A spin-3 Bose gas with collision energies 2, 0, 3, 6: bounds for all particle numbers

N bosons of spin f = 3 share one spatial mode, so each has 7 states. With n_F the number of pairs of total spin F = 0, 2, 4, 6,
H = 2 n₀ + 3 n₄ + 6 n₆.
Bound the ground-state energy E_N for every N, and the energy per pair e = lim 2E_N/N².

Bounds are rounded outwards (lower ones down, upper ones up). Gaps and percentages come from the printed numbers.

The energy per pair is linear in the fractions x_F of pairs with each F, and any condensate bounds it from above. In one Zeeman state the x_F are squared Clebsch–Gordan coefficients, and the energies are about 6 for |3⟩, 4.636 for |2⟩, 3.506 for |1⟩ and 3.584 for |0⟩. The lowest has x = (0, 2/7, 20/77, 5/11). Among all superpositions of two Zeeman states, the following have the two lowest interior minima. The state √p |3⟩ + √(1 − p) |−2⟩ has 6 p² + (51/11) (1 − p)² + (194/77) p(1 − p), which is 6221/1925 ≤ 3.232 at p = 0.416. The state √p |3⟩ + √(1 − p) |−1⟩ has 6 p² + (270/77) (1 − p)² + (380/77) p(1 − p), which is 2770/847 ≤ 3.271 at p = 5/22. Varying all 7 amplitudes gives e ≤ 3.226, with x ≈ (0.0002, 0.2941, 0.3363, 0.3694).

For k = 1, …, 6, the rank-k multipole's square, N + 2 Σ R_k(F) n_F with the 6j symbol R_k(F) = 7{3 3 F; 3 3 k}, isn't negative. So G_k = Σ R_k(F) x_F ≥ −1/(N − 1), which tends to 0. Minimizing over the x_F under such conditions bounds e from below. Start from e ≥ 0 at x₂ = 1, and each time impose the violated one that gains most.
1. G₁ = (−12 x₀ − 9 x₂ − 2 x₄ + 9 x₆)/12 is −0.75 there. Imposing G₁ ≥ 0 gives e ≥ 3.000, at x₂ = 1/2 and x₆ = 1/2. In its place, G₄ (which was −0.50) would give 0.666.
2. G₄ = (198 x₀ − 99 x₂ + 97 x₄ + 9 x₆)/198 is −5/22 there. Imposing G₄ ≥ 0 gives e ≥ 3.194, at x₂ = 9/28, x₄ = 45/154 and x₆ = 17/44.
All 6 now hold. As Σ x_F = 1,
2 x₀ + 3 x₄ + 6 x₆ = 246/77 + (284/77) G₁ + (6/7) G₄ + (18/11) x₀,
so for every N, (246/77) N(N − 1) − (50/11) N ≤ 2E_N ≤ 3.226 N(N − 1).

Unrounded, the best condensate has G₁ ≈ 0.00023, G₂ ≈ 0.079, G₃ ≈ 0.17, G₄ ≈ 0.035, G₅ ≈ 0.21, G₆ ≈ 0.14. With its energy rounded up to 3.226, the excess of 0.032 over 3.194 comes from the certificate's terms (multiplier times value in the unrounded state), led by (6/7)·0.0347 for G₄ (93%) and (284/77)·0.000235 for G₁ (3%). The other 4% is rounding and smaller terms.

Any q of the bosons have at least the q-particle ground energy, so that energy per pair also bounds e. It can be taken for the plain H, or after subtracting the best multiples of the G_k.
q | levels | e ≥, plain | e ≥, with G_k | gap | time
2 | 4 | 0.000 | 3.194 | 5.4% | <1 ms
3 | 8 | 1.428 | 3.194 | 5.4% | 50 ms
4 | 18 | 1.997 | 3.194 | 5.4% | 80 ms
6 | 58 | 2.426 | 3.194 | 5.4% | 0.1 s
8 | 151 | 2.682 | 3.194 | 5.4% | 0.2 s
12 | 676 | 2.868 | 3.194 | 5.4% | 0.9 s
Gaps are shares of 107/28 − 3.226, the gain over the mean pair energy. So 3.194 ≤ e ≤ 3.226. With the energy capped at that upper bound, the linear program proves that the optimal condensate has x₀ ≤ 0.020 and a spin per boson, √(12 G₁), of at most 0.32.

At finite N, the bounds on E_N are:
N | ≥ (same certificate) | ≥ (linear program at this N) | ≤ (diagonalization) | ≤ (condensate)
8 | 71.2 | 71.2 | 75.2 | 90.4
9 | 94.5 | 94.5 | 98.8 | 116.2
12 | 183.5 | 183.5 | 189.4 | 213.0
16 | 347.0 | 347.0 | 354.9 | 387.2
24 | 827.2 | 827.2 | 842.8 | 890.4